Raising a lower bound a few Pauli strings at a time: the π electrons of thioformamide with its C–H6 bond stretched to 1.50 Å

Thioformamide (CH₃NS, SMILES NC=S), with its C–H6 bond stretched from 1.09 to 1.50 Å. Bond lengths in Å: N–C 1.34; C–S 1.63. We keep 4 electrons in 3 localized RHF/cc-pVDZ orbitals, and freeze the other 28. Filled in the mean field: 1 = π(N–C), 2 = π(C–S). Empty: 3 = π*(N–C–S).

Let a_p and b_p remove an up and a down electron from orbital p, and E_pq = a_p†a_q + b_p†b_q. Then H = Σ h_pq E_pq + ½ Σ (pq|rs) (E_pq E_rs − δ_qr E_ps) is defined by these rounded integrals, with h_pq = h_qp and (pq|rs) = (qp|rs) = (rs|pq). Any others are set to zero. That can drop small repulsion integrals, apart from their mean field, which we add to h. With that and the rounding, this H is only a model of the active space. Energies are in millihartree.
h11 = −1562, h22 = −1271, h33 = −1146, h12 = −82, h13 = −31, h23 = 96
(11|11) = 585, (11|22) = 242, (11|33) = 381, (22|22) = 418, (22|33) = 360, (33|33) = 471
(12|12) = 11, (13|13) = 76, (23|23) = 85
(11|12) = 2, (11|13) = 101, (11|23) = −72, (22|12) = 3, (22|13) = −47, (22|23) = 30, (33|12) = 28, (33|13) = −39, (33|23) = −77
(12|13) = −18, (12|23) = −24, (13|23) = 9

Number the spin orbitals so that c_p = a_p and c_(p+3) = b_p. The Jordan–Wigner transformation gives each a qubit, with c_j = Z_1⋯Z_(j−1)(X_j + iY_j)/2, so that its occupation is (1 − Z_j)/2. Then H is the average of this sum and its image under the exchange of up and down, j ↔ j + 3:
−2713.5 + 690 Z1 + 508 Z2 + 250 Z3 − 56 Y1Y2 − 56 X1X2 + 9.5 Y2Y3 + 9.5 X2X3 + 115.5 Z1Z2 + 152.5 Z1Z3 + 146.25 Z1Z4 + 121 Z1Z5 + 190.5 Z1Z6 + 11.5 Y1Y3 + 11.5 X1X3 + 137.5 Z2Z3 + 104.5 Z2Z5 + 180 Z2Z6 + 117.75 Z3Z6 − 35 Y1Z2Y3 − 35 X1Z2X3 + 27 Z1Y2Y3 + 27 Z1X2X3 − Y1Y2Z4 − X1X2Z4 + 36 Z1Y5Y6 + 36 Z1X5X6 − 9.5 Y1Y2Z3 − 1.5 Y1Y2Z5 − 14 Y1Y2Z6 − 9.5 X1X2Z3 − 1.5 X1X2Z5 − 14 X1X2Z6 − 15 Y2Y3Z5 − 15 X2X3Z5 + 38.5 Y2Y3Z6 + 38.5 X2X3Z6 − 50.5 Y1Z2Y3Z4 − 50.5 X1Z2X3Z4 + 2.75 Y1Y2Y4Y5 + 5.5 Y1Y2X4X5 − 12 Y1Y2Y5Y6 − 12 Y1Y2X5X6 + 23.5 Y1Z2Y3Z5 + 19.5 Y1Z2Y3Z6 + 2.75 X1X2X4X5 − 12 X1X2Y5Y6 − 12 X1X2X5X6 + 23.5 X1Z2X3Z5 + 19.5 X1Z2X3Z6 + 21.25 Y2Y3Y5Y6 + 42.5 Y2Y3X5X6 + 21.25 X2X3X5X6 − 9 Y1Z2Y3Y4Y5 − 9 X1Z2X3Y4Y5 − 9 Y1Z2Y3X4X5 + 4.5 Y1Z2Y3Y5Y6 + 4.5 Y1Z2Y3X5X6 − 9 X1Z2X3X4X5 + 4.5 X1Z2X3Y5Y6 + 4.5 X1Z2X3X5X6 + 19 Y1Z2Y3Y4Z5Y6 + 38 Y1Z2Y3X4Z5X6 + 19 X1Z2X3X4Z5X6

E₀ is the lowest energy of this finite-basis H for N↑ = 2 up and N↓ = 2 down electrons. ⟨H⟩ is linear in the moments, the expectation values of Pauli strings. As H is real, we can take the state to be real. Then strings with an odd number of Y's have moment zero, and so do those that change N↑ by an odd number. We also average the state over the exchange, so that images have the same moment. Minimizing ⟨H⟩ over all values of the moments that meet a chosen set of necessary conditions is a semidefinite program, and gives a lower bound (the moment or sum-of-squares hierarchy, or bootstrap).

The conditions that we impose are:
- Box bounds: every moment is within ±1.
- The square O†O has ⟨O†O⟩ ≥ 0 for every real combination O of the operators in a chosen basis, so that their moment matrix ⟨A†B⟩ is positive semidefinite. The basis can hold 1 and any string that is quadratic in the fermions: a single Z, or X or Y on each of two qubits with Z's between them, times i if it has one Y. The matrix has two blocks: mixed, for those that change N↑ by one, and same-spin, for the others. A moment enters the program when it first appears in H or in a condition, so a larger basis can bring new unknowns. So we test a candidate on the known part of its matrix, leaving out the operators whose products with it are new moments.
- Sum rules: ⟨(2N↑ − 4)P⟩ = ⟨(2N↓ − 4)P⟩ = 0 for every operator P that the basis can hold, where 2N↑ = 3 − Z1 − Z2 − Z3 and 2N↓ = 3 − Z4 − Z5 − Z6.

This H is small enough to diagonalize, so we do that first. To make a trial state, we take the main kets of the exact lowest state, and optimize and round their amplitudes. This trial state, which we don't normalize, gives an upper bound. Its kets give the qubits in order, with Z = 1 on 0 and Z = −1 on 1.
ψ = 100|110110⟩ − 12|101101⟩ − 7|011011⟩ − 3|101110⟩ − 3|110101⟩
Its energy is U ≈ −3732.654, and its correlation energy, counted from its first ket, is 15.7. By the gap we mean U minus the lower bound, and by a gain or loss a rise or fall of the lower bound. We also use E₀ to judge our progress and decide when to stop.

We start with these operators in the basis:
Block same-spin: 1, Z1, Z2, Z3, Z4, Z5, Z6
The bound is then −4601.

At each step we look for single operators or small groups that would rule out the current minimizer, and shortlist them, mainly by cheap estimates that use ψ. We try each candidate by solving again, and keep the one that raises the bound most per operator. Those that we show or work through are picked afterwards: the winner, and a sample that favours large gains and violations. Choices are made before rounding, and ties or very near ties are broken arbitrarily. Gains, losses and computed bounds follow from the rounded gaps, so a very small gain or loss shows as zero. Moments, matrix entries, weights and other diagnostics are each rounded from unrounded values, so they can disagree in the last digits, or show as zero when small. Numbers are computed in floating point unless they are called proved. Proved bounds are rounded outwards, and the windows between them come from the printed numbers, as do percentages. By the minimizer we mean the optimal moments, taken near their analytic centre if they aren't unique.

The dual solution is a certificate: it writes ⟨H⟩ as the bound plus nonnegative terms, such as weighted squares. A term's slack is its value in ψ, so the slacks add up to the gap and show where the bound, or ψ, falls short. In a tight certificate, an operator's square can therefore have a large weight only if the operator nearly annihilates ψ. A certificate's split into squares isn't unique, so squares that we quote in different places can come from different splits. In tables, O combines the new operators, and perhaps some already in the basis, so that its square has a negative average at the minimizer.

Step 1. The gap is 868. We try 30 candidates, and show 7.
Terms with most slack, taking at most one from each block: 44(1 − ⟨Y1Z2Y3Z4⟩) has 44; 44(1 − ⟨X1Z2X3Z4⟩) has 44.
The off-diagonal moments that lower the minimizer's energy most, relative to ψ, are ⟨Y1Y2⟩ = 1 (0.00 in ψ; coefficient −56 in ⟨H⟩, counting every term with this moment), ⟨X1X2⟩ = 1 (0.00 in ψ; coefficient −56 in ⟨H⟩) and ⟨Y1Z2Y3Z4⟩ = 1 (0.00 in ψ; coefficient −50.5 in ⟨H⟩).
add | O | ⟨O†O⟩ | in ψ | gain
Y1Y2 | Y1Y2 + Z3 − 1 | −3.0 | 1.1 | 93
Y1Z2Y3 | Y1Z2Y3 − Z4 − 1 | −3.0 | 1.0 | 188
X1Z2X3 | X1Z2X3 − Z4 − 1 | −3.0 | 1.0 | 188
X1Z2X3, Y4Z5Y6, X5X6 | X1Z2X3 + Y4Z5Y6 + X5X6 − 1 | −8.0 | 3.8 | 444
iY4X5 | Z4 − iY4X5 − Z5 | −3.0 | 1.1 | 86
Y4Z5Y6 | Z1 − Y4Z5Y6 + 1 | −3.0 | 1.0 | 188
iY2Z3Z4X5, Y2Z3Z4Z5Y6, iX2Z3Z4Z5Y6 | iY2Z3Z4X5 + Y2Z3Z4Z5Y6 + iX2Z3Z4Z5Y6 | −3.0 | 1.0 | 102
We keep Y1Z2Y3. The new certificate has Y1Z2Y3 in the square of Z5 + 0.95 Z6 + 0.83 Z3 + 0.46 Y1Z2Y3 − 0.09 + …, with weight 80, and its cross terms with Y1Z2Y3 supply −6.5 of the coefficient −35 of ⟨Y1Z2Y3⟩ in ⟨H⟩.

Step 2. The gap is 680. We try 29 candidates, and show 7.
The minimizer has ⟨Y2Y3⟩ = 1 (−0.05 in ψ; coefficient 9.5 in ⟨H⟩), ⟨X2X3⟩ = 1 (−0.05 in ψ; coefficient 9.5 in ⟨H⟩), ⟨Y1Y2Z3⟩ = −1 (0.00 in ψ; coefficient −9.5 in ⟨H⟩), ⟨Y1Z2Y3⟩ = 0.25, ⟨Y2Y3X5X6⟩ = −1 and ⟨Y1Z2Y3Y5Y6⟩ = −1. For O = X2X3 + Y5Y6 + 0.8 Y1Z2Y3 − 0.8,
⟨O†O⟩ = 3.28 + 2⟨Y2Y3X5X6⟩ + 1.6⟨Y1Y2Z3⟩ − 1.6⟨X2X3⟩ + 1.6⟨Y1Z2Y3Y5Y6⟩ − 1.6⟨Y2Y3⟩ − 1.28⟨Y1Z2Y3⟩ = 3.28 (diagonal) − 8.72 (cross terms) = −5.44, against 3.0 in ψ.
Adding X2X3 and Y5Y6 would constrain ⟨Y2Y3X5X6⟩, ⟨Y2Y3Z5⟩, ⟨X2X3Z5⟩, ⟨Z1Y5Y6⟩ and 9 more, whose box-bound terms have slack 33 + 29 + 29 + 21 + 157 = 269. They gain 238, and separately they gain 171 and 150.
Other candidates:
add | O | ⟨O†O⟩ | in ψ | gain
iX1Z2Y3 | Z1 + 0.9 iX1Z2Y3 − 0.9 Z4 + 0.8 Y1Z2Y3 | −0.39 | 0.034 | 11
Y2Y3 | Y2Y3 − Z5 − 1 | −3.0 | 1.0 | 145
X2X3 | X2X3 − Z5 − 1 | −3.0 | 1.0 | 171
iX2Y3 | iX2Y3 + 0.8 Y1Z2Y3 + 0.8 Z2 | −1.2 | 2.4 | 125
X5X6 | Z2 − X5X6 + 1 | −3.0 | 1.0 | 150
iY1Z2Z3Z4Z5X6, iX1Z2Z3Y4, iX1Z2Z3Z4Y5 | iY1Z2Z3Z4Z5X6 + 0.7 iX1Z2Z3Y4 − 0.7 iX1Z2Z3Z4Y5 | −0.82 | 2.1 | 35
We keep X2X3.

Step 3. The gap is 509. We try 28 candidates, and show 8.
Terms with most slack: the square of Y1Z2Y3 + 0.99 X2X3 + 0.65 Z3 − 0.84 + … with weight 47 has 99; 70(1 − ⟨X1Z2X3Z4⟩) has 70.
Off the diagonal, the energy is lowered most by ⟨Y1Y2⟩ = 1.00 (0.00 in ψ; coefficient −56 in ⟨H⟩), ⟨X1X2⟩ = 1.00 (0.00 in ψ; coefficient −56 in ⟨H⟩), ⟨X1Z2X3Z4⟩ = 1 (0.00 in ψ; coefficient −50.5 in ⟨H⟩) and ⟨Y2Y3Z6⟩ = −1 (−0.07 in ψ; coefficient 38.5 in ⟨H⟩).
The minimizer has ⟨Y1Z2Y3Y4Y5⟩ = 1 (0.00 in ψ; coefficient −9 in ⟨H⟩), ⟨Y1Z2Y3X4X5⟩ = 1 (0.00 in ψ; coefficient −9 in ⟨H⟩), ⟨Y1Y2X5X6⟩ = 1 (0.00 in ψ; coefficient −12 in ⟨H⟩), ⟨Z1Z2⟩ = 0.97, ⟨Y1Y2Z3⟩ = −1.00 and ⟨X1X2X5X6⟩ = 1. For O = Y1Z2Y3 + X2X3 − Y4Y5 − X4X5,
⟨O†O⟩ = 4 + 2⟨Y1Y2Z3⟩ − 2⟨Y1Z2Y3Y4Y5⟩ − 2⟨Y1Z2Y3X4X5⟩ − 2⟨Y1Y2X5X6⟩ − 2⟨X1X2X5X6⟩ − 2⟨Z1Z2⟩ = 4.00 (diagonal) − 11.94 (cross terms) = −7.94, against 2.1 in ψ.
Adding Y4Y5 and X4X5 would constrain ⟨Y1Y2Z6⟩, ⟨X1X2Z6⟩, ⟨Y1Y2X5X6⟩, ⟨X1X2X5X6⟩ and 2 more, whose box-bound terms have slack 12 + 12 + 12 + 12 + 18 = 66. They gain 124, and separately they gain 72 and 72.
Other candidates:
add | O | ⟨O†O⟩ | in ψ | gain
iY1X2, iX1Y2 | Z1 − iY1X2 + iX1Y2 − Z2 | −7.9 | 0.16 | 74
X1Z2X3 | X1Z2X3 − Z4 + Z5 | −2.9 | 1.1 | 105
iX1Z2Y3 | Y1Z2Y3 + 0.7 iX1Z2Y3 + 0.7 X2X3 | −0.80 | 0.59 | 66
Y4Y5 | Y1Z2Y3 + X2X3 − Y4Y5 | −3.0 | 3.0 | 72
X4Z5X6 | Y1Z2Y3 + X2X3 + X4Z5X6 | −3.0 | 2.7 | 85
Y5Y6 | Y1Z2Y3 + X2X3 + Y5Y6 | −3.0 | 2.5 | 67
iY1Z2Z3Z4X5, iX2Z3Y4, X2Z3Z4X5 | iY1Z2Z3Z4X5 + iX2Z3Y4 − X2Z3Z4X5 | −3.0 | 3.0 | 11
We keep X1Z2X3. To see why X1Z2X3 and Y1Z2Y3 go together, note that X1Z2X3|110110⟩ = Y1Z2Y3|110110⟩. So this ket of ψ is annihilated by X1Z2X3 − Y1Z2Y3. Its square averages to 0.060 in ψ, against 1.0 for X1Z2X3 alone. The new certificate has X1Z2X3 in the square of X1Z2X3 − Y1Z2Y3 + 0.74 Z2 + 0.54 Z5 + …, with weight 68.

Step 4. The gap is 404. We try 27 candidates, and show 11.
The minimizer has ⟨Y1Z2Y3Y4Y5⟩ = 1 (0.00 in ψ; coefficient −9 in ⟨H⟩), ⟨Y1Z2Y3X4X5⟩ = 1 (0.00 in ψ; coefficient −9 in ⟨H⟩), ⟨Y1Z2Y3X4Z5X6⟩ = −1 (−0.14 in ψ; coefficient 38 in ⟨H⟩), ⟨Z1Z2⟩ = 0.82 and ⟨Z1X2X3⟩ = −0.18. For O = Y1Z2Y3 − 0.8 Y4Y5 − 0.8 X4X5 + 0.4 X4Z5X6,
⟨O†O⟩ = 2.44 − 1.6⟨Y1Z2Y3Y4Y5⟩ − 1.6⟨Y1Z2Y3X4X5⟩ + 0.8⟨Y1Z2Y3X4Z5X6⟩ − 1.28⟨Z1Z2⟩ − 0.64⟨Z1X2X3⟩ = 2.44 − 1.60 − 1.60 − 0.80 − 1.05 + 0.12 = −2.49, against 1.1 in ψ.
Adding Y4Y5, X4X5 and X4Z5X6 would constrain ⟨Y1Z2Y3X4Z5X6⟩, ⟨X1Z2X3X4Z5X6⟩, ⟨Y1Y2Z6⟩, ⟨X1X2Z6⟩ and 9 more, whose box-bound terms have slack 33 + 16 + 12 + 12 + 66 = 139. They gain 110, and separately they gain 25, 25 and 20.
Other candidates:
add | O | ⟨O†O⟩ | in ψ | gain
iY1X2 | Z1 − Z2 − 0.8 iY1X2 | −0.37 | 0.72 | 12
X1X2 | Z4 + 0.9 X1X2 + 0.8 Z3 | −1.1 | 0.90 | 21
Y2Y3 | Z5 − 0.8 Y2Y3 + 0.7 | −0.91 | 0.72 | 66
Y4Y5 | Y4Y5 − 0.8 Y1Z2Y3 − 0.8 X2X3 | −1.5 | 2.3 | 25
Y4Y5, X4X5 | Y4Y5 + X4X5 − 0.9 Y1Z2Y3 − 0.9 X2X3 | −5.9 | 1.7 | 93
Y4Y5, X4X5, Y5Y6 | Y1Z2Y3 + X2X3 − Y4Y5 − 0.9 X4X5 + 0.7 Y5Y6 | −8.7 | 2.3 | 168
Y4Y5, X4X5, X5X6 | Y1Z2Y3 + X2X3 − X4X5 − 0.9 Y4Y5 + 0.7 X5X6 | −8.7 | 2.3 | 130
Y5Y6 | Y5Y6 + 0.7 Y1Z2Y3 + 0.7 X2X3 − 0.6 Z2 | −2.2 | 1.9 | 70
X5X6 | X5X6 + 0.8 Y1Z2Y3 + 0.8 X2X3 | −1.5 | 1.9 | 30
Y1Z2Z3Y4, X2Z3Z4Z5X6, X3Z4Z5X6 | Y1Z2Z3Y4 + 0.7 X2Z3Z4Z5X6 − 0.7 X3Z4Z5X6 | −0.82 | 1.8 | 8
We keep Y5Y6. The new certificate has Y5Y6 in the square of Z2 − 0.87 Y5Y6 − 0.83 X2X3 + 1.39 + …, with weight 29, and its cross terms with Y5Y6 supply all of the coefficient 42.5 of ⟨Y2Y3X5X6⟩ in ⟨H⟩.

Step 5. The gap is 334. We try 26 candidates, and show 11.
Off the diagonal, the energy is lowered most by ⟨Y1Z2Y3X4Z5X6⟩ = −1 (−0.14 in ψ; coefficient 38 in ⟨H⟩), ⟨X1Z2X3Z4⟩ = 0.49 (0.00 in ψ; coefficient −50.5 in ⟨H⟩), ⟨Y1Z2Y3Z4⟩ = 0.47 (0.00 in ψ; coefficient −50.5 in ⟨H⟩) and ⟨Y1Y2⟩ = 0.38 (0.00 in ψ; coefficient −56 in ⟨H⟩).
The minimizer has ⟨Y1Z2Y3Y4Y5⟩ = 1 (0.00 in ψ; coefficient −9 in ⟨H⟩), ⟨Y1Y2X5X6⟩ = 1 (0.00 in ψ; coefficient −12 in ⟨H⟩), ⟨Y1Y2Z4⟩ = −1 (0.00 in ψ; coefficient −1 in ⟨H⟩), ⟨Z1X2X3⟩ = 0.17 and ⟨Y1Y2Z3⟩ = −0.38. For O = Y4Y5 − 0.7 Y1Z2Y3 − 0.7 X2X3 + 0.6 Z1,
⟨O†O⟩ = 2.34 − 1.4⟨Y1Z2Y3Y4Y5⟩ − 1.4⟨Y1Y2X5X6⟩ + 1.2⟨Y1Y2Z4⟩ + 0.98⟨Y1Y2Z3⟩ − 0.84⟨Z1X2X3⟩ = 2.34 − 1.40 − 1.40 − 1.20 − 0.37 − 0.14 = −2.17, against 2.3 in ψ.
Adding Y4Y5 would constrain ⟨Y1Y2Z6⟩, ⟨Y1Y2X5X6⟩, ⟨Y1Z2Y3Y4Y5⟩, ⟨X1Z2X3Y4Y5⟩ and ⟨Y1Y2Z4⟩, whose box-bound terms have slack 12 + 12 + 9 + 9 + 1 = 43. It gains 34.
Other candidates:
add | O | ⟨O†O⟩ | in ψ | gain
iY1X2 | Z1 − Z2 − 0.7 iY1X2 | −0.27 | 0.57 | 10
iY1Z2X3 | Y1Z2Y3 − 0.9 iY1Z2X3 + 0.8 X2X3 + 0.5 Z6 | −0.66 | 0.92 | 41
iX2Y3 | Y1Z2Y3 + 0.9 X2X3 + 0.9 iX2Y3 − 0.7 X1Z2X3 | −0.90 | 0.20 | 50
iY4X5 | Z4 − 0.9 Z5 − 0.6 iY4X5 − 0.4 Y1Z2Y3 | −0.44 | 0.60 | 14
Y4Y5, Y4Z5Y6, X4X5 | Y1Z2Y3 + X2X3 − X4X5 − 0.9 Y4Y5 + 0.7 Y4Z5Y6 | −8.6 | 2.3 | 128
Y4Y5, X4X5 | Y4Y5 + X4X5 − 0.9 Y1Z2Y3 − 0.9 X2X3 | −5.9 | 1.7 | 98
X4Z5X6 | X4Z5X6 + 0.8 Y1Z2Y3 + 0.8 X2X3 | −1.4 | 2.1 | 23
iX4Z5Y6 | Z6 + 0.9 X2X3 + 0.6 Y5Y6 + 0.5 Y1Z2Y3 + 0.4 iX4Z5Y6 − 0.5 | −0.13 | 1.6 | 4
iX5Y6 | Y5Y6 + 0.7 iX5Y6 + 0.5 X2X3 + 0.4 Z3 | −0.48 | 0.26 | 27
Y1Z2Z3Y4, X2Z3Z4Z5X6, X3Z4Z5X6 | Y1Z2Z3Y4 + 0.7 X2Z3Z4Z5X6 − 0.7 X3Z4Z5X6 | −0.82 | 1.8 | 8
We keep iX2Y3. Note that iX2Y3|110110⟩ = −X2X3|110110⟩. So this ket of ψ is annihilated by iX2Y3 + X2X3. Its square averages to 0.079 in ψ, against 1.0 for iX2Y3 alone. The new certificate has iX2Y3 in the square of X2X3 + 0.93 iX2Y3 + 0.49 Y1Z2Y3 − 1.12 + …, with weight 50, and its cross terms with iX2Y3 supply −45 of the coefficient −56 of ⟨Y1Y2⟩ in ⟨H⟩.

Step 6. The gap is 284.0. We try 25 candidates, and show 10.
add | O | ⟨O†O⟩ | in ψ | gain
Y1Y2, X1X2 | Y1Y2 + X1X2 + 0.8 Z4 − 0.8 Y5Y6 | −4.9 | 1.3 | 47.1
iY1Z2X3 | X1Z2X3 + Z6 − 0.8 iY1Z2X3 + 0.6 Z5 | −0.47 | 0.23 | 36.6
iX1Z2Y3 | Y1Z2Y3 − 0.9 Z4 + 0.8 iX1Z2Y3 + 0.6 Z5 | −0.47 | 0.19 | 33.1
Y2Y3, Y4Y5, X4X5 | Y4Y5 + X4X5 − 0.8 X1Z2X3 − 0.8 Y2Y3 | −4.9 | 1.4 | 126.1
Y4Y5 | Y4Y5 + 0.6 Z1 − 0.6 Y1Z2Y3 − 0.6 X2X3 | −1.6 | 2.0 | 34.1
Y4Y5, Y4Z5Y6, X4X5 | Y1Z2Y3 + X2X3 − Y4Y5 − X4X5 + 0.7 Y4Z5Y6 | −8.3 | 2.3 | 110.1
Y4Y5, X4X5 | Y4Y5 + X4X5 − 0.8 Y1Z2Y3 − 0.8 X2X3 | −4.9 | 1.4 | 80.1
Y4Y5, X4X5, X4Z5X6 | Y1Z2Y3 + X2X3 − Y4Y5 − X4X5 + 0.7 X4Z5X6 | −8.3 | 2.3 | 110.3
X4Z5X6 | X4Z5X6 + 0.7 Y1Z2Y3 + 0.7 X2X3 | −0.91 | 1.8 | 22.1
Y1Z2Z3Y4, X2Z3Z4Z5X6, X3Z4Z5X6 | Y1Z2Z3Y4 + 0.7 X2Z3Z4Z5X6 − 0.7 X3Z4Z5X6 | −0.82 | 1.8 | 7.9
We keep Y2Y3, Y4Y5 and X4X5.

Step 7. The gap is 157.9. We try 23 candidates, and show 7.
Terms with most slack: the square of Z5 + 0.95 Z6 + 0.26 Z3 + 0.24 Y1Z2Y3 + … with weight 153 has 43; 38(1 + ⟨Y1Z2Y3X4Z5X6⟩) has 33; 19(1 + ⟨Y1Z2Y3Y4Z5Y6⟩) has 16.
Off the diagonal, the energy is lowered most by ⟨Y1Z2Y3X4Z5X6⟩ = −1 (−0.14 in ψ; coefficient 38 in ⟨H⟩), ⟨X1Z2X3Z4⟩ = 0.45 (0.00 in ψ; coefficient −50.5 in ⟨H⟩) and ⟨Y1Z2Y3Z4⟩ = 0.45 (0.00 in ψ; coefficient −50.5 in ⟨H⟩).
add | O | ⟨O†O⟩ | in ψ | gain
Y1Y2 | Y1Y2 + 0.9 Y4Y5 + 0.9 X4X5 | −2.3 | 1.1 | 5.2
Y1Y2, X1X2 | Y1Y2 + X1X2 + Y4Y5 + X4X5 | −7.3 | 0.29 | 10.8
iY1Z2X3 | X1Z2X3 + Z6 − 0.8 iY1Z2X3 + 0.8 Z5 | −0.45 | 0.11 | 38.7
iY1Z2X3, Y4Z5Y6, X5X6 | Y1Z2Y3 + 0.9 X2X3 + 0.9 Y4Z5Y6 + 0.9 X5X6 − 0.4 iY1Z2X3 | −4.3 | 2.2 | 114.5
X1X2 | X1X2 + 0.9 Y4Y5 + 0.9 X4X5 | −2.3 | 1.1 | 5.3
Y4Z5Y6, X4Z5X6, iX4Z5Y6 | Y1Z2Y3 + X2X3 + Y4Z5Y6 + 0.9 X4Z5X6 + 0.8 iX4Z5Y6 | −4.3 | 2.7 | 106.0
iY1Z2Z3Z4Z5X6, iX3Y4, iX3Z4Y5 | iY1Z2Z3Z4Z5X6 + 0.7 iX3Y4 + 0.7 iX3Z4Y5 | −0.82 | 1.8 | 4.2
We keep iY1Z2X3. Note that iY1Z2X3|110110⟩ = X1Z2X3|110110⟩. So this ket of ψ is annihilated by iY1Z2X3 − X1Z2X3. Its square averages to 0.019 in ψ, against 1.0 for iY1Z2X3 alone. The new certificate has iY1Z2X3 in the square of Z6 + Z5 − 0.87 iY1Z2X3 + 0.54 X1Z2X3 + 0.32 X2X3 + …, with weight 62, and its cross terms with iY1Z2X3 supply −35 of the coefficient −56 of ⟨Y1Y2⟩ in ⟨H⟩.

Step 8. The gap is 119.2. We try 22 candidates, and show 10.
(a) The minimizer has ⟨Y1Z2Y3X5X6⟩ = −1 (0.00 in ψ; coefficient 4.5 in ⟨H⟩), ⟨Y1Z2Y3Y4Z5Y6⟩ = −1 (−0.14 in ψ; coefficient 19 in ⟨H⟩) and ⟨Y1Y2Z3⟩ = −0.04. For O = Y4Z5Y6 + 0.7 Y1Z2Y3 + 0.7 X2X3,
⟨O†O⟩ = 1.98 + 1.4⟨Y1Z2Y3Y4Z5Y6⟩ + 1.4⟨Y1Z2Y3X5X6⟩ + 0.98⟨Y1Y2Z3⟩ = 1.98 − 1.40 − 1.40 − 0.04 = −0.86, against 1.8 in ψ.
Adding Y4Z5Y6 would constrain ⟨Y1Z2Y3X4Z5X6⟩, ⟨Y1Z2Y3Y4Z5Y6⟩ and ⟨Y1Z2Y3X5X6⟩, whose box-bound terms have slack 33 + 16 + 5 = 54. It gains 55.1.
(b) The minimizer has ⟨X1Z2X3X5X6⟩ = −1 (0.00 in ψ; coefficient 4.5 in ⟨H⟩) and ⟨Y1Z2Y3X4Z5X6⟩ = −1 (−0.14 in ψ; coefficient 38 in ⟨H⟩). For O = X4Z5X6 + 0.7 Y1Z2Y3 + 0.7 X2X3,
⟨O†O⟩ = 1.98 + 1.4⟨Y1Z2Y3X4Z5X6⟩ + 1.4⟨X1Z2X3X5X6⟩ + 0.98⟨Y1Y2Z3⟩ = 1.98 − 1.40 − 1.40 − 0.04 = −0.86, against 1.8 in ψ.
Adding X4Z5X6 would constrain ⟨Y1Z2Y3X4Z5X6⟩, ⟨X1Z2X3X4Z5X6⟩ and ⟨X1Z2X3X5X6⟩, whose box-bound terms have slack 33 + 16 + 5 = 54. It gains 51.7.
Gains from other candidates: Y1Y2 → 6.1; X1X2 → 5.3; iY2X3 → 4.5; Y4Z5Y6, X4Z5X6 and X5X6 → 89.6; Y4Z5Y6 and X5X6 → 75.8; iY5X6 → 1.4; iX5Y6 → 2.7; Y1Z2Z3Y4, iY2Z3Z4X5 and X2Z3Z4X5 → 3.7.
We keep Y4Z5Y6.

Step 9. The gap is 64.1. We try 22 candidates, and show 6.
Terms with most slack: 19(1 + ⟨X1Z2X3X4Z5X6⟩) has 16; 21(1 + ⟨X2X3X5X6⟩) has 16.
Off the diagonal, the energy is lowered most by ⟨X1Z2X3X4Z5X6⟩ = −1 (−0.14 in ψ; coefficient 19 in ⟨H⟩), ⟨X2X3X5X6⟩ = −1 (−0.23 in ψ; coefficient 21.25 in ⟨H⟩) and ⟨Y2Y3X5X6⟩ = −0.44 (−0.23 in ψ; coefficient 42.5 in ⟨H⟩).
add | O | ⟨O†O⟩ | in ψ | gain
Y1Y2, X1X2 | Y1Y2 + X1X2 + Y4Y5 + X4X5 | −7.5 | 0.29 | 11.4
X1X2 | X1X2 + Y4Y5 + X4X5 | −2.8 | 1.1 | 5.8
X4Z5X6 | X4Z5X6 + 0.6 X2X3 + 0.5 X1Z2X3 − 0.5 Y4Z5Y6 | −1.2 | 0.82 | 17.0
X5X6 | X1Z2X3 + X5X6 − 0.6 Y1Z2Y3 + 0.6 X2X3 | −1.7 | 1.3 | 20.7
Y1Z2Z3Y4, X2Z3Z4X5, iX2Z3Z4Y5 | X2Z3Z4X5 − 0.7 Y1Z2Z3Y4 − 0.7 iX2Z3Z4Y5 | −0.75 | 0.64 | 3.7
iX1Z2Z3Z4Y5, iY2Z3X4, X2Z3X4 | iY2Z3X4 + 0.7 iX1Z2Z3Z4Y5 − 0.7 X2Z3X4 | −0.75 | 0.64 | 3.7
We keep X5X6. The new certificate has X5X6 in the square of iX2Y3 + 0.7 Y2Y3 + 0.41 X2X3 + 0.36 X5X6 − 0.82 + …, with weight 73, and its cross terms with X5X6 supply all of the coefficient 21.25 of ⟨X2X3X5X6⟩ in ⟨H⟩.

Step 10. The gap is 43.4. We try 22 candidates, and show 9.
Terms with most slack: 19(1 + ⟨X1Z2X3X4Z5X6⟩) has 16; the square of iX2Y3 − 0.91 Z5 − 0.89 Z2 − 1.05 + … with weight 54 has 10.
(a) The minimizer has ⟨X1Z2X3X4Z5X6⟩ = −1 (−0.14 in ψ; coefficient 19 in ⟨H⟩) and ⟨Z1⟩ = −0.97. For O = X1Z2X3 − 0.7 iY1Z2X3 + 0.7 X4Z5X6,
⟨O†O⟩ = 1.98 + 1.4⟨Z1⟩ + 1.4⟨X1Z2X3X4Z5X6⟩ = 1.98 − 1.36 − 1.40 = −0.78, against 0.40 in ψ.
Adding X4Z5X6 would constrain ⟨X1Z2X3X4Z5X6⟩, whose box-bound term has slack 16.4. It gains 13.8.
(b) The minimizer has ⟨Y1Y2X4X5⟩ = −1 (0.02 in ψ; coefficient 5.5 in ⟨H⟩), ⟨X1X2X4X5⟩ = −1 (0.02 in ψ; coefficient 2.75 in ⟨H⟩) and ⟨Z1Z2⟩ = 0.87. For O = X1X2 + Y4Y5 + X4X5,
⟨O†O⟩ = 3 + 2⟨Y1Y2X4X5⟩ + 2⟨X1X2X4X5⟩ − 2⟨Z1Z2⟩ = 3.00 − 2.00 − 2.00 − 1.74 = −2.74, against 1.1 in ψ.
Adding X1X2 would constrain ⟨Y1Y2X4X5⟩ and ⟨X1X2X4X5⟩, whose box-bound terms have slack 5.6 + 2.8 = 8.4. It gains 5.7.
Gains from other candidates: Y1Y2 → 5.4; Y1Y2 and X1X2 → 11.2; iY1Z2Z3Z4Z5X6, X1Z2Z3Z4Z5X6 and Y3Y4 → 13.4; iX1Z2Z3Y4, iY3Z4Z5X6 and Y3Z4Z5Y6 → 9.1; X1Z2Z3Z4Z5X6, iX1Z2Z3Z4Z5Y6 and Y3Y4 → 9.1; X1Z2Z3Z4Z5X6, iY3X4 and Y3Y4 → 13.4; X1Z2Z3Z4Z5X6, Y3Y4 and iX3Y4 → 9.1.
We keep X4Z5X6.

Step 11. The gap is 29.64. We try 22 candidates, and show 8.
Terms with most slack: the square of Z2 + 0.99 Z5 − 0.74 iX2Y3 + 0.95 + … with weight 56 has 11; 5.5(1 + ⟨Y1Y2X4X5⟩) has 6.
Off the diagonal, the energy is lowered most by ⟨Y2Y3X5X6⟩ = −0.40 (−0.23 in ψ; coefficient 42.5 in ⟨H⟩), ⟨Y1Z2Y3X4Z5X6⟩ = −0.30 (−0.14 in ψ; coefficient 38 in ⟨H⟩), ⟨Y1Y2X4X5⟩ = −1 (0.02 in ψ; coefficient 5.5 in ⟨H⟩) and ⟨Y1Z2Y3Y4Z5Y6⟩ = −0.43 (−0.14 in ψ; coefficient 19 in ⟨H⟩).
add | O | ⟨O†O⟩ | in ψ | gain
Y1Y2 | Y1Y2 + Y4Y5 + X4X5 | −2.7 | 1.1 | 5.62
Y1Y2, X1X2 | Y1Y2 + X1X2 + Y4Y5 + X4X5 | −7.4 | 0.29 | 11.29
X1X2 | X1X2 + Y4Y5 + X4X5 | −2.7 | 1.1 | 5.85
iY1Z2Z3X4, Y1Z2Z3Y4, X2Z3Z4X5 | Y1Z2Z3Y4 + 0.7 iY1Z2Z3X4 − 0.7 X2Z3Z4X5 | −0.74 | 0.62 | 3.62
iY1Z2Z3X4, X1Z2Z3X4, Y2Z3Z4Y5 | X1Z2Z3X4 − 0.7 iY1Z2Z3X4 − 0.7 Y2Z3Z4Y5 | −0.74 | 0.62 | 3.62
iY1Z2Z3Z4X5, X1Z2Z3Z4X5, iX2Z3Y4 | iY1Z2Z3Z4X5 − 0.7 X1Z2Z3Z4X5 + 0.7 iX2Z3Y4 | −0.74 | 0.62 | 3.62
Y1Z2Z3Z4Y5, iX1Z2Z3Z4Y5, iY2Z3X4 | iX1Z2Z3Z4Y5 + 0.7 Y1Z2Z3Z4Y5 + 0.7 iY2Z3X4 | −0.74 | 0.62 | 3.62
X1Z2Z3X4, iX1Z2Z3Y4, Y2Z3Z4Y5 | X1Z2Z3X4 − 0.7 iX1Z2Z3Y4 − 0.7 Y2Z3Z4Y5 | −0.74 | 0.62 | 3.62
We keep X1X2.

Step 12. The gap is 23.79. We try 22 candidates.
As a check, we then solve for each operator not yet in block same-spin, with these gains: iY1X2 → 1.74; Y1Y2 → 5.44; iX1Y2 → 1.54; iX1Z2Y3 → 1.85; iY2X3 → 1.13; iY4X5 → 1.27; iY4Z5X6 → 0.03; iX4Y5 → 1.61; iX4Z5Y6 → 1.76; iY5X6 → 1.08; iX5Y6 → 0.07.
The best of these is also the best of our candidates. We keep Y1Y2.

If a square averages to −v at the minimizer, forcing it up to zero should raise the bound by about kv²/2, where k is its stiffness. A new operator often gains more than that, since it allows other squares too. One extra solve gives the stiffness of every square: 1/k = gᵀ(∇²Φ)⁻¹g, where g is the gradient of that average with respect to the independent moments, and Φ = −μ Σ log det is the interior-point solver's barrier, summed over the blocks and scalar inequalities, at the central path's point with μ = gap/200. These estimates can be a poor guide, so we leave them out at steps where box bounds account for much of the gap, and out of a step's table, or its set of worked examples, if that has an estimate far above the gap.

Step 13. The gap is 18.35. We try 12 candidates, and show 9.
Off the diagonal, the energy is lowered most by ⟨Y2Y3X5X6⟩ = −0.39 (−0.23 in ψ; coefficient 42.5 in ⟨H⟩), ⟨Y1Z2Y3X4Z5X6⟩ = −0.29 (−0.14 in ψ; coefficient 38 in ⟨H⟩), ⟨Y1Z2Y3Y4Z5Y6⟩ = −0.44 (−0.14 in ψ; coefficient 19 in ⟨H⟩) and ⟨X2X3X5X6⟩ = −0.48 (−0.23 in ψ; coefficient 21.25 in ⟨H⟩).
add | lowest eigenvector of the enlarged matrix | eigenvalue −v | eigenvector's square in ψ | k | kv²/2 | gain
iY1X2 | 0.4 X1X2 − 0.4 iY1X2 − 0.3 Z2 + 0.3 Z1 + … | −0.018 | 0.048 | 23 | <0.01 | 0.07
iX1Z2Y3 | 0.7 Y1Z2Y3 + 0.5 iX1Z2Y3 + 0.4 Y4Z5Y6 − 0.2 X4Z5X6 + … | −0.069 | 0.043 | 100 | 0.24 | 1.88
iY2X3 | 0.6 X2X3 − 0.5 iY2X3 + 0.4 X5X6 − 0.2 Y1Z2Y3 + … | −0.045 | 0.039 | 210 | 0.21 | 1.16
iY4X5 | 0.4 X4X5 − 0.4 iY4X5 − 0.3 Z5 + 0.3 Z4 + … | −0.018 | 0.049 | 24 | <0.01 | 0.02
iX4Y5 | 0.4 Y4Y5 + 0.4 iX4Y5 + 0.3 Z4 − 0.3 Z5 + … | −0.018 | 0.047 | 66 | 0.01 | 0.05
iX4Z5Y6 | 0.7 Y4Z5Y6 + 0.5 iX4Z5Y6 + 0.4 Y1Z2Y3 − 0.2 X1Z2X3 + … | −0.068 | 0.037 | 110 | 0.25 | 1.88
iY5X6 | 0.6 X5X6 − 0.5 iY5X6 + 0.4 X2X3 − 0.2 Y1Z2Y3 + … | −0.045 | 0.032 | 220 | 0.22 | 1.15
iY1Z2Z3X4, X1Z2Z3X4, iX3Z4Z5Y6 | 0.7 iY1Z2Z3X4 − 0.6 X1Z2Z3X4 + 0.3 iX3Z4Z5Y6 | −0.043 | 0.046 | 210 | 0.19 | 0.07
Y1Z2Z3Z4Z5Y6, X3X4, iX3Y4 | 0.7 X3X4 − 0.6 iX3Y4 − 0.3 Y1Z2Z3Z4Z5Y6 | −0.043 | 0.046 | 210 | 0.19 | 0.07
We keep iX1Z2Y3. Note that iX1Z2Y3|110110⟩ = −Y1Z2Y3|110110⟩. So this ket of ψ is annihilated by iX1Z2Y3 + Y1Z2Y3. Its square averages to 0.019 in ψ, against 1.0 for iX1Z2Y3 alone. The new certificate has iX1Z2Y3 in the square of Y1Z2Y3 + 0.99 iX1Z2Y3 + 0.6 iY1Z2X3 − 0.59 X1Z2X3 + …, with weight 128.

Step 14. The gap is 16.47. We try 6 candidates, and show 5.
Terms with most slack: the square of Z2 + 0.98 Z5 − 0.71 iX2Y3 + 0.92 + … with weight 57 has 9.7.
(a) The minimizer has ⟨X2X3X5X6⟩ = −0.450 (−0.23 in ψ; coefficient 21.25 in ⟨H⟩) and ⟨Z2⟩ = −0.920. For O = X5X6 − 0.9 iY5X6 + 0.4 X2X3,
⟨O†O⟩ = 1.97 + 1.8⟨Z2⟩ + 0.8⟨X2X3X5X6⟩ = 1.970 − 1.656 − 0.360 = −0.046, against 0.037 in ψ.
Adding iY5X6 would bring in the new moments ⟨Y1Z2X3Y5X6⟩, ⟨X1Z2Y3Y5X6⟩ and ⟨X2Y3Y5X6⟩, and give the enlarged matrix the lowest eigenvalue −0.035, whose eigenvector's square has stiffness 260, which suggests a gain of 0.16. It gains 1.05.
(b) For O = X2X3 − 0.9 iY2X3 + 0.4 X5X6,
⟨O†O⟩ = 1.97 + 1.8⟨Z2⟩ + 0.8⟨X2X3X5X6⟩ = 1.970 − 1.656 − 0.360 = −0.046, against 0.037 in ψ.
Adding iY2X3 would give eigenvalue −0.035 and stiffness 250, so we expect 0.15. It gains 1.07.
Gains from other candidates: iY1X2 → 0.10; iY4X5 → 0.04; iX4Y5 → 0.03.
We keep iY2X3. Note that iY2X3|110110⟩ = X2X3|110110⟩. So this ket of ψ is annihilated by iY2X3 − X2X3. Its square averages to 0.060 in ψ, against 1.0 for iY2X3 alone. The new certificate has iY2X3 in the square of X2X3 − 0.98 iY2X3 − 0.43 iX2Y3 − 0.41 Y2Y3 + …, with weight 93.

Step 15. The gap is 15.40. We try 4 candidates.
Gains from some candidates: iY1X2 → 0.08; iX1Y2 → 0.08; iY4X5 → 0.03; iX4Y5 → 0.03.
A larger group can help where its members can't. So when progress is slow, we may also add many of a block's operators at once, and repeatedly drop those that the certificate needs least. Of the groups along the way that are small enough for one step (never over 14) and keep over 15% of the gain that the pruning starts with, we take the one that gains most per operator. Blocks that lack fewer than four operators are left out. A dash means that the operators added gain too little to be worth pruning, or that pruning left no such group.
block | missing operators | gain from all | group left by pruning | its gain | per operator
same-spin | 8 | 0.52 | iX1Y2, iY4X5, iY4Z5X6 | 0.51 | 0.17
mixed | 36 | 15.28 | iY1Z2Z3X4, Y1Z2Z3Y4, Y1Z2Z3Z4Z5Y6, X1Z2Z3X4, iX1Z2Z3Z4Z5Y6, iY2Z3Z4X5, X2Z3Z4X5, iX2Z3Z4Y5, iY3Z4X5, Y3Z4Y5, iY3Z4Z5X6, iX3Z4Z5Y6 | 13.08 | 1.09
We keep iY1Z2Z3X4, Y1Z2Z3Y4, Y1Z2Z3Z4Z5Y6, X1Z2Z3X4, iX1Z2Z3Z4Z5Y6, iY2Z3Z4X5, X2Z3Z4X5, iX2Z3Z4Y5, iY3Z4X5, Y3Z4Y5, iY3Z4Z5X6 and iX3Z4Z5Y6.

Step 16, showing only what we keep:
step | gap | add | O | ⟨O†O⟩ | in ψ | gain
16 | 2.315 | Y3Z4Z5Y6 | X2Z3Z4X5 − 0.9 Y3Z4Z5Y6 − 0.8 iY2Z3Z4X5 + 0.7 iY3Z4Z5X6 | −0.14 | 0.023 | 1.372

With 29 operators added, the bound is −3733.597 and the gap is 0.943. We stop here to keep the program small.

Gains from completing one block: same-spin → 0.769; mixed → 0.825.
Putting every allowed operator into the basis would leave a gap of 0.118.

A cheaper search takes the candidate with the highest score per operator at each step, without trying the others. Let −v be the lowest eigenvalue that the candidate's block would have at the minimizer, and s the average in ψ of that eigenvector's square. From the same start, each score picks up to 13 operators, and stops sooner if it finds no candidate that fits. These are its picks, and the gap after each:
By the violation v: Y1Z2Y3 → 680; X2X3 → 509; Y4Y5 → 437; X4X5 → 385; X1Z2X3 → 311; Y5Y6 → 235.6; Y1Y2 → 218.9; X1X2 → 202.7; X4Z5X6 → 168.9; X5X6 → 162.9; iX1Y2 → 161.1; iX1Z2Y3 → 106.7; iY5X6 → 54.4.
By the relative violation v/(v + s): Y1Z2Y3 → 680; iX1Z2Y3 → 669; X1Z2X3 → 588; Y2Y3 → 358; iX2Y3 → 345; X2X3 → 284.5; Y4Y5 → 236.3; iY1Z2X3 → 232.2; iX4Y5 → 231.5; X4X5 → 174.9; X5X6 → 113.7; Y5Y6 → 90.5; X4Z5X6 → 41.3.
By their product v²/(v + s): Y1Z2Y3 → 680; X2X3 → 509; Y4Y5 and X4X5 → 385; Y2Y3 → 320; X1Z2X3 → 246.2; Y1Y2 and X1X2 → 233.8; Y4Z5Y6 and X5X6 → 167.6; Y5Y6 → 161.7; iX5Y6 → 95.6; iX1Y2 → 95.0.
The search above left 23.79 after 13 operators.

The sum-of-squares certificate for the conditions that we chose, rounded to rational numbers and verified in exact arithmetic, proves E₀ ≥ −3733.599. These are some of its main squares:
weight | operator | slack
217 | iY1Z2Z3X4 − 0.62 X1Z2Z3X4 + 0.37 Y1Z2Z3Y4 + 0.18 iX1Z2Z3Z4Z5Y6 + … | 0.18
138 | X2Z3Z4X5 − 0.61 iX2Z3Z4Y5 − 0.36 iY2Z3Z4X5 − 0.24 Y3Z4Z5Y6 + … | 0.05
33 | X2X3 − 0.97 iY2X3 + 0.63 Y1Z2Y3 + 0.61 iX1Z2Y3 + … | 0.64
16 | Y1Z2Y3 + 0.99 iX1Z2Y3 + 0.92 Z5 − 0.86 Z2 + … | 0.04
11 | Z3 − 0.99 Z6 + 0.29 Z2 − 0.29 Z5 + … | 0.02
3.9 | Y3Z4Z5Y6 − 0.62 X1Z2Z3X4 − 0.53 iY3Z4Z5X6 − 0.5 iX3Z4Z5Y6 + … | 0.01

With the trial state, we have proved −3733.599 ≤ E₀ ≤ −3732.654, a window of 0.945, or 6.0% of ψ's correlation energy. Our earlier diagonalization gave E₀ ≈ −3732.772, so the lower bound is off by 0.827 and the upper by 0.118.